O(3) quantum rotors on the rectangular lattice

Each site of the infinite rectangular lattice has a unit vector n with 3 components, whose squared angular momentum L² has levels l(l + 1). A site has 2 horizontal bonds and 2 vertical bonds.
H = ½ Σ L_i² − 2 Σ_horizontal n_i·n_j − ½ Σ_vertical n_i·n_j.
Bound the ground-state energy per site, e.

Bounds are rounded outwards (lower ones down, upper ones up). Gaps come from the printed bounds.

Write the coupling as −(5/2)n·γn, where the matrix γ has 0.4 on horizontal bonds and 0.1 on vertical bonds. Then −1 ≤ γ ≤ 1, and dropping L² gives e ≥ −5/2. Next give each bond the share |γ_ij| of its ends' kinetic energy. Its ground state is rotation invariant, and there it is |γ_ij| times the pendulum L² − 5 cos θ, with cos θ = n_i·n_j, which is tridiagonal on the zonal harmonics C_l, since cos θ C_l = ((l + 1)C_(l+1) + l C_(l−1))/(2l + 1). Its off-diagonal entries are negative, so putting any positive numbers in place of the C_l bounds it by the least ratio of a row's value to its C_l. Successive ratios C_l/C_(l−1) = 0.473, 0.253, 0.153, 0.114, 1, 1, … give at least −2.367. The shares add up to ½ per site, so e ≥ −1.184.

Completing a square gives L_i² ≥ div F_i − F_i² for any tangent field F_i. For a matrix B = b(γ), let F_i be the part of (Bn)_i tangent to the sphere, and s = n_i·(Bn)_i. Then L_i² ≥ 2(B_ii − s) + s² − (Bn)_i², and s² − 2s ≥ −1. What is left of H is a quadratic form in unit vectors, which its extreme eigenvalue bounds, so
e ≥ tr b − 1/2 − ½ max(b² + 5γ),
with the trace taken per site and the maximum over −1 ≤ γ ≤ 1. Closed walks, with steps u = 0.4 and v = 0.1, give tr γ² = 2u² + 2v² = 0.34, tr γ⁴ = 6u⁴ + 24u²v² + 6v⁴ = 0.1926 and tr γ⁶ = 20u⁶ + 180u⁴v² + 180u²v⁴ + 20v⁶ = 0.1309, while tr γ = tr γ³ = tr γ⁵ = 0.
b = 1.89 − 1.32γ has tr b = 1.89 and b² + 5γ = 3.5721 + 0.0104γ + 1.7424γ² ≤ 5.325, so e ≥ −1.273.
b = 2.22 − 1.33γ − 0.55γ² has tr b = 2.033 and b² + 5γ = 4.9284 − 0.9052γ − 0.6731γ² + 1.463γ³ + 0.3025γ⁴ ≤ 5.116, so e ≥ −1.025.
b = 2.25 − 1.11γ − 0.54γ² − 0.35γ³ has tr b = 2.0664 and b² + 5γ = 5.0625 + 0.005γ − 1.1979γ² − 0.3762γ³ + 1.0686γ⁴ + 0.378γ⁵ + 0.1225γ⁶ ≤ 5.063, so e ≥ −0.966.
The spherical model's b = √(5 − 5γ) has tr b ≥ 2.1090 by Gauss quadrature, so e ≥ −0.891, which is the spin-wave energy less 1/2.

From above, independent rotors with |ψ|² = exp(κ cos θ) have ⟨cos θ⟩ = m(κ) = coth κ − 1/κ and energy ¼κm − (5/2)m². At κ = 3.8, m = 0.73784 and e ≤ −0.660. The bound from a Jastrow state, |ψ|² = exp(−0.61 × potential energy), is only −0.399.

The table collects the lower bounds, by the degree of b. Gaps to −0.660 are relative to the best trial state's |e|, 0.660.
method | e ≥ | gap | seconds
single bonds | −1.184 | 79% | –
degree 1 | −1.273 | 93% | 0.006
degree 2 | −1.025 | 55% | 0.008
degree 3 | −0.966 | 46% | 0.01
degree 5 | −0.915 | 39% | 0.02
degree 8 | −0.899 | 36% | 0.06
square root | −0.891 | 35% | 0.1
So −0.891 ≤ e ≤ −0.660. Second-order perturbation theory gives −(4 + 1/4)/6 ≈ −0.708, which isn't excluded. Spin waves give −5/2 + 2.109 ≈ −0.39, above a trial state.
The structure factor S(k) averages to n² = 1 over the zone. For k ≠ 0, reflection positivity caps each component's susceptibility at 1/ε, with ε = 5(1 − γ(k)), and its double commutator with H is 2/3. So S(k) ≤ ½√(6/ε), whose average is at most ½√6 × 0.616. The rest, at least 0.24, must sit at k = 0, which proves long-range order.

With the coupling scaled, and the better lower bound's gap relative to the size of the upper bound:
factor | e ≥ (bonds) | e ≥ (square root) | e ≤ | state | gap
1/8 | −0.0319 | −0.0166 | −0.0107 | Jastrow | 55%
1/4 | −0.1201 | −0.0654 | −0.0405 | Jastrow | 61%
1/2 | −0.408 | −0.259 | −0.137 | Jastrow | 89%
2 | −3.026 | −2.518 | −2.224 | product | 13%
4 | −7.10 | −6.29 | −5.91 | product | 6.4%
16 | −33.95 | −32.07 | −31.43 | product | 2.0%